Certifying the spin gap of a C₁₂H₁₀ hydrocarbon with one square and one pentagon in the Hubbard model

The molecule is C₁₂H₁₀, with the SMILES C=CC1=CC(=C)C(C2=CC=C2)=C1. Its 12 carbons, numbered in that order, have one π orbital each, and the 13 bonds are 1–2–3–4–5–6, 7–8–9–10–11, 3–12, 5–7, 7–12 and 8–11. The Hamiltonian is H = −t Σ hᵢⱼ + U Σ nᵢ↑nᵢ↓, where hᵢⱼ = Σσ (c†ᵢσ cⱼσ + h.c.) hops along a bond. Here t = 1 and U = 3, so energies are in units of t.

For 12 π electrons in this finite lattice model, E(S) is the lowest energy with total spin S. Which spin lies lowest, and by how much?

Bounds are rounded outwards (lower ones down, upper ones up). Gaps and ratios come from the rounded numbers.

The Hückel levels are −2.407, −1.988, −1.423, −0.880, −0.601, 0 (twice), 0.379, 0.951, 1.706, 1.970 and 2.293, so 12 free electrons leave an open shell, with two in the two orbitals at 0. That level is spanned by |9⟩ − |11⟩ and |4⟩ − |6⟩ + |8⟩ − |10⟩ − |12⟩, which share no atom. The odd ring on atoms 3, 4, 5, 7 and 12 puts the graph outside Lieb's theorem. The table has the first four of the seven possible spins.

S | multiplets | free electrons | E(S) ≤ (Lanczos vector)
0 | 226,512 | −14.60 | −8.192
1 | 382,239 | −14.60 | −8.072
2 | 196,625 | −13.62 | −7.499
3 | 44,044 | −11.79 | −6.582

The trial states suggest Δ = E(1) − E(0) ≈ 0.120, but a positive lower bound on Δ needs a lower bound on E(1) above −8.192. We minimize ⟨H⟩ over moments for which ⟨A†B⟩ is a positive semidefinite matrix, and verify the dual solution in interval arithmetic. The sector enters as ⟨A†Z⟩ = 0 for Z = Σnᵢ − 12 and the total Sᶻ − S and S⁺, which annihilate a multiplet's top state. Moments are averaged over the symmetry (9↔11). Rung 0 draws A and B from 1, cᵢσ, nᵢ, nᵢ↑nᵢ↓, cᵢ↑cᵢ↓ and the spins Sᵢ, and each later rung adds a family, all together with adjoints, spin-rotated images and i ↔ j.

rung | added | moments | seconds | E(0) ≥ | E(1) ≥ | Δ ≥ | Δ ≤
0 | – | 413 and 758 | 0.8 | −14.559 | −14.558 | −6.366 | 6.487
1 | nᵢ↓cᵢ↑ on the 12 atoms | 580 and 1092 | 1.3 | −9.300 | −9.045 | −0.853 | 1.228
2 | Sᶻᵢcⱼ↑ + S⁻ᵢcⱼ↓ on the 13 bonds | 1200 and 2376 | 7.8 | −8.644 | −8.509 | −0.317 | 0.572
3 | nᵢcⱼ↑ on the 13 bonds | 2169 and 4345 | 43 | −8.622 | −8.481 | −0.289 | 0.550

No rung proves Δ > 0: the last leaves 0.409 between the bounds on E(1), which is 3.4 times the expected gap. The differences of each rung's two lower bounds, 0.255, 0.135 and 0.141 from rung 1 on, are only estimates. At rung 1, a rotation-invariant mixture with only ⟨S²⟩ ≥ 2 has 580 moments and gives E(1) ≥ −9.300, a loss of 0.255. Keeping Sᶻ = 1 but dropping the condition on S⁺ gives −9.045, with no loss at these digits.

Some uncertified moments at rung 3, beside the symmetry-averaged trial states', are:

moment | S = 0, optimum | S = 0, trial | S = 1, optimum | S = 1, trial
⟨Sᶻ₁⟩ | 0.000 | 0.000 | 0.033 | −0.035
⟨Sᶻ₂⟩ | 0.000 | 0.000 | 0.010 | 0.027
⟨Sᶻ₃⟩ | 0.000 | 0.000 | 0.003 | −0.059
⟨Sᶻ₄⟩ | 0.000 | 0.000 | 0.141 | 0.211
⟨Sᶻ₅⟩ | 0.000 | 0.000 | −0.023 | −0.062
⟨Sᶻ₆⟩ | 0.000 | 0.000 | 0.158 | 0.172
⟨Sᶻ₇⟩ | 0.000 | 0.000 | 0.024 | 0.004
⟨Sᶻ₈⟩ | 0.000 | 0.000 | 0.050 | 0.041
⟨h₁₂⟩ | 1.418 | 1.475 | 1.386 | 1.478
⟨h₂₃⟩ | 0.828 | 0.748 | 0.858 | 0.741
⟨h₃₄⟩ | 1.073 | 1.214 | 0.997 | 1.005
⟨h₃,₁₂⟩ | 0.965 | 0.830 | 0.994 | 1.065
⟨h₄₅⟩ | 0.920 | 0.781 | 0.956 | 0.892
⟨h₅₆⟩ | 1.250 | 1.393 | 1.183 | 1.285
⟨h₅₇⟩ | 0.716 | 0.604 | 0.743 | 0.650
⟨h₇₈⟩ | 1.021 | 0.954 | 1.031 | 1.163
electrons per orbital at −0.880 | 1.786 | 1.793 | 1.749 | 1.763
electrons per orbital at −0.601 | 1.691 | 1.706 | 1.630 | 1.705
electrons per orbital at 0.000 | 0.975 | 0.993 | 0.980 | 1.002
electrons per orbital at 0.379 | 0.402 | 0.351 | 0.466 | 0.346

For other values of U the first rungs give these lower bounds on Δ.

U | E(0) ≤ | E(1) ≤ | difference | rung 1 | rung 2
1 | −11.998 | −11.976 | 0.022 | −0.203 | −0.084
2 | −9.871 | −9.800 | 0.071 | −0.565 | −0.213
4 | −6.898 | −6.750 | 0.148 | −1.025 | −0.377
8 | −4.043 | −3.917 | 0.126 | −1.056 | −0.364
16 | −2.136 | −2.065 | 0.071 | −0.700 | −0.218